A sum of squares for a cluster–Ising model on the complete bipartite graph of 3 + 3 sites

Each site has a spin ½ with Pauli matrices X, Y, Z, and a string is a product of these. Enclose the lowest eigenvalue E₀ of
  (a) H = −X₁Z₄Z₅Z₆ − X₂Z₄Z₅Z₆ − X₃Z₄Z₅Z₆ − Z₁Z₂Z₃X₄ − Z₁Z₂Z₃X₅ − Z₁Z₂Z₃X₆ − Z₁Z₄ − Z₁Z₅ − Z₁Z₆ − Z₂Z₄ − Z₂Z₅ − Z₂Z₆ − Z₃Z₄ − Z₃Z₅ − Z₃Z₆
  (b) H = −X₁Z₄Z₅Z₆ − X₂Z₄Z₅Z₆ − X₃Z₄Z₅Z₆ − Z₁Z₂Z₃X₄ − Z₁Z₂Z₃X₅ − Z₁Z₂Z₃X₆ + 2Z₁Z₄ + 2Z₁Z₅ + 2Z₁Z₆ + 2Z₂Z₄ + 2Z₂Z₅ + 2Z₂Z₆ + 2Z₃Z₄ + 2Z₃Z₅ + 2Z₃Z₆
  (c) H = −2X₁Z₄Z₅Z₆ − 2X₂Z₄Z₅Z₆ − 2X₃Z₄Z₅Z₆ − 2Z₁Z₂Z₃X₄ − 2Z₁Z₂Z₃X₅ − 2Z₁Z₂Z₃X₆ − 3Y₁Y₄ − 3Y₁Y₅ − 3Y₁Y₆ − 3Y₂Y₄ − 3Y₂Y₅ − 3Y₂Y₆ − 3Y₃Y₄ − 3Y₃Y₅ − 3Y₃Y₆

Bounds are rounded outwards (lower ones down, upper ones up). Percentages come from the rounded numbers as printed.

(a) Giving each term its own lowest eigenvalue, E₀ ≥ −15. The aim is to write the energy as a constant plus squares A†A, whose means cannot be negative. H is unchanged by the site permutations (1 4 2 5 3 6) and (1 2). Average the ground state over the group that these generate, and write ≃ between operators that then have equal means. Then H ≃ −6Z₁Z₂Z₃X₄ − 9Z₁Z₄. In A†A, two strings with real coefficients leave a cross term only if they commute, and a relative factor i reverses that. Take
  A₁ = 8 − 4X₃Z₄Z₅Z₆ − 8Z₃Z₆ − iZ₁Z₂Y₄ + iZ₁Z₃Y₄ − iY₂Z₄Z₅ − iZ₁Z₂Y₅ + iZ₁Z₃Y₅ − iY₃Z₄Z₆ + 2iZ₁Z₂Y₆ + iZ₁Z₃Y₆
    A₁†A₁ = 155 − 64X₃Z₄Z₅Z₆ − 128Z₃Z₆ + 8Z₁Z₂X₃X₄Z₅Z₆ + 8Z₁Z₂X₃Z₄X₅Z₆ − 8Z₃Z₅ − 16Z₁Z₂X₃Z₄Z₅X₆ + 16X₃Z₄ − 32Z₁Z₂Z₃X₆ − 16Z₁X₆ + 2Z₁X₂X₄Z₅ + 4Y₄Y₅ − 4Z₂Z₃Y₄Y₅ − 2Y₄Y₆ + 2Z₂Z₃Y₄Y₆ − 2Z₁X₃X₄Z₆ + 2Z₁X₂Z₄X₅ + 2Y₂Y₃Z₅Z₆ − 2Z₁Y₂Z₃Z₄Z₅Y₆ + 2Z₁Z₂Y₃Z₄Y₅Z₆ − 2Y₅Y₆ + 2Z₂Z₃Y₅Y₆ − 2Z₁X₃Z₄X₆ ≃ 155 − 96Z₁Z₂Z₃X₄ − 136Z₁Z₄ + 2Y₁Y₂Z₄Z₅
Let W = A₁†A₁, and compare it with the energy term by term:
operator | coefficient in W | in 16H
Z₁Z₂Z₃X₄ | −96 | −96
Z₁Z₄ | −136 | −144
Y₁Y₂Z₄Z₅ | 2 | 0
1 | 155 | 0
So 16H ≃ W − 155 − 8Z₁Z₄ − 2Y₁Y₂Z₄Z₅. As ⟨W⟩ ≥ 0 and no string's mean exceeds 1 in size, E₀ ≥ (−155 − 8 − 2)/16 = −165/16 = −10.3125.

For an upper bound, take these blocks side by side (unnormalized, with Z = 1 on ↑):
  |↑↓↓⟩ + |↓↑↓⟩ + |↓↓↑⟩ − 7|↓↓↓⟩ on sites 1, 4 and 6, with ⟨Z₁⟩ = ⟨Z₄⟩ = ⟨Z₆⟩ = −25/26, ⟨Z₁X₄⟩ = ⟨Z₁X₆⟩ = 7/26, ⟨Z₁Z₄⟩ = ⟨Z₁Z₆⟩ = ⟨Z₄Z₆⟩ = 12/13, ⟨X₁Z₄Z₆⟩ = −7/26
  |↑↓↓⟩ + |↓↑↓⟩ + |↓↓↑⟩ − 7|↓↓↓⟩ on sites 2, 3 and 5, with ⟨Z₂⟩ = ⟨Z₃⟩ = ⟨Z₅⟩ = −25/26, ⟨X₂Z₅⟩ = ⟨X₃Z₅⟩ = 7/26, ⟨Z₂Z₃⟩ = ⟨Z₂Z₅⟩ = ⟨Z₃Z₅⟩ = 12/13, ⟨Z₂Z₃X₅⟩ = −7/26
A term's mean is the product of its parts' means in the blocks. This gives ⟨H⟩ = −(−7/26)·(−25/26) − (7/26)·(12/13) − (7/26)·(12/13) − (7/26)·(12/13) − (−25/26)·(−7/26) − (7/26)·(12/13) − 12/13 − (−25/26)·(−25/26) − 12/13 − (−25/26)·(−25/26) − 12/13 − (−25/26)·(−25/26) − (−25/26)·(−25/26) − 12/13 − (−25/26)·(−25/26) = −511/52 ≤ −9.8269.

Hence −10.3125 ≤ E₀ ≤ −9.8269, a gap of 4.9% of the trial energy's depth below the spectrum's mean (at 0). Numerically (uncertified) E₀ ≈ −10.0330, so the lower bound has 58% of the slack.

(b) Term by term, E₀ ≥ −24. Average as before. Then H ≃ −6Z₁Z₂Z₃X₄ + 18Z₁Z₄. Take
  A₁ = 5 − X₃Z₄Z₅Z₆ + 4Z₃Z₄ + Z₃Z₅ − iZ₁Z₂Y₄ + iZ₁Z₃Y₄ − iZ₂Z₃Y₄ + iZ₁Z₂Y₆ − iZ₂Z₃Y₆
    A₁†A₁ = 48 − 10X₃Z₄Z₅Z₆ + 40Z₃Z₄ + 10Z₃Z₅ + 2Z₁Z₂X₃X₄Z₅Z₆ − 2Z₁Z₂X₃Z₄Z₅X₆ + 8Z₄Z₅ − 8Z₁Z₂Z₃X₄ + 8Z₁X₄ − 8Z₂X₄ − 2Z₂Z₃ − 2Z₁Z₂ + 2Z₂Z₃Y₄Y₆ − 2Z₁Z₂Y₄Y₆ ≃ 48 − 18Z₁Z₂Z₃X₄ + 50Z₁Z₄ + 4Z₁Z₂
Let W = A₁†A₁:
operator | in W | in 3H
Z₁Z₂Z₃X₄ | −18 | −18
Z₁Z₄ | 50 | 54
Z₁Z₂ | 4 | 0
1 | 48 | 0
So 3H ≃ W − 48 + 4Z₁Z₄ − 4Z₁Z₂. Thus E₀ ≥ (−48 − 4 − 4)/3 = −56/3 ≥ −18.6667.

For an upper bound, take these blocks side by side:
  |↑↑↑⟩ + 7|↑↑↓⟩ − |↑↓↓⟩ − |↓↑↓⟩ on sites 1, 3 and 6, with ⟨Z₁⟩ = ⟨Z₃⟩ = 25/26, ⟨Z₆⟩ = −25/26, ⟨X₁Z₆⟩ = ⟨X₃Z₆⟩ = ⟨Z₁Z₃X₆⟩ = 7/26, ⟨Z₁Z₃⟩ = 12/13, ⟨Z₁Z₆⟩ = ⟨Z₃Z₆⟩ = −12/13
  |↑↓↓⟩ on sites 2, 4 and 5, with ⟨Z₂⟩ = ⟨Z₄Z₅⟩ = 1, ⟨Z₄⟩ = ⟨Z₅⟩ = ⟨Z₂Z₄⟩ = ⟨Z₂Z₅⟩ = −1, ⟨Z₂X₄⟩ = ⟨Z₂X₅⟩ = ⟨X₂Z₄Z₅⟩ = 0
This gives ⟨H⟩ = −7/26 − 7/26 − 7/26 + 2·(25/26)·(−1) + 2·(25/26)·(−1) + 2·(−12/13) + 2·(−1) + 2·(−1) + 2·(−25/26) + 2·(25/26)·(−1) + 2·(25/26)·(−1) + 2·(−12/13) = −471/26 ≤ −18.1153.

Hence −18.6667 ≤ E₀ ≤ −18.1153, a gap of 3.0% of the trial energy's depth below the spectrum's mean (at 0). Numerically E₀ ≈ −18.5024, so the upper bound has 70% of the slack.

(c) Term by term, E₀ ≥ −39. Average as before. Then H ≃ −12Z₁Z₂Z₃X₄ − 27Y₁Y₄. Take
  A₁ = 12 − 4X₂Z₄Z₅Z₆ − 2Y₃Y₄ − 2Y₃Y₅ − 5Y₃Y₆ − 2Y₁Y₂
    A₁² = 197 − 96X₂Z₄Z₅Z₆ − 48Y₃Y₄ − 48Y₃Y₅ − 120Y₃Y₆ − 48Y₁Y₂ + 8Y₄Y₅ + 20Y₄Y₆ + 8Y₁Y₂Y₃Y₄ + 20Y₅Y₆ + 8Y₁Y₂Y₃Y₅ + 20Y₁Y₂Y₃Y₆ ≃ 197 − 96Z₁Z₂Z₃X₄ − 216Y₁Y₄ + 36Y₁Y₂Y₃Y₄
Let W = A₁²:
operator | in W | in 8H
Z₁Z₂Z₃X₄ | −96 | −96
Y₁Y₄ | −216 | −216
Y₁Y₂Y₃Y₄ | 36 | 0
1 | 197 | 0
So 8H ≃ W − 197 − 36Y₁Y₂Y₃Y₄. Thus E₀ ≥ (−197 − 36)/8 = −233/8 = −29.125.

For an upper bound, take the uniform mixture with Y₁Y₄ = Y₂Y₄ = Y₂Y₅ = Y₁Y₆ = Y₃Y₆ = 1. Only products of the fixed strings have nonzero means, so ⟨X₁Z₄Z₅Z₆⟩ = ⟨X₂Z₄Z₅Z₆⟩ = ⟨X₃Z₄Z₅Z₆⟩ = ⟨Z₁Z₂Z₃X₄⟩ = ⟨Z₁Z₂Z₃X₅⟩ = ⟨Z₁Z₂Z₃X₆⟩ = 0, ⟨Y₁Y₅⟩ = ⟨Y₂Y₆⟩ = ⟨Y₃Y₄⟩ = ⟨Y₃Y₅⟩ = 1. This gives ⟨H⟩ = −3 − 3 − 3 − 3 − 3 − 3 − 3 − 3 − 3 = −27.

Hence −29.125 ≤ E₀ ≤ −27, a gap of 7.9% of the trial energy's depth below the spectrum's mean (at 0). Numerically E₀ ≈ −27.7659, so the lower bound has 64% of the slack.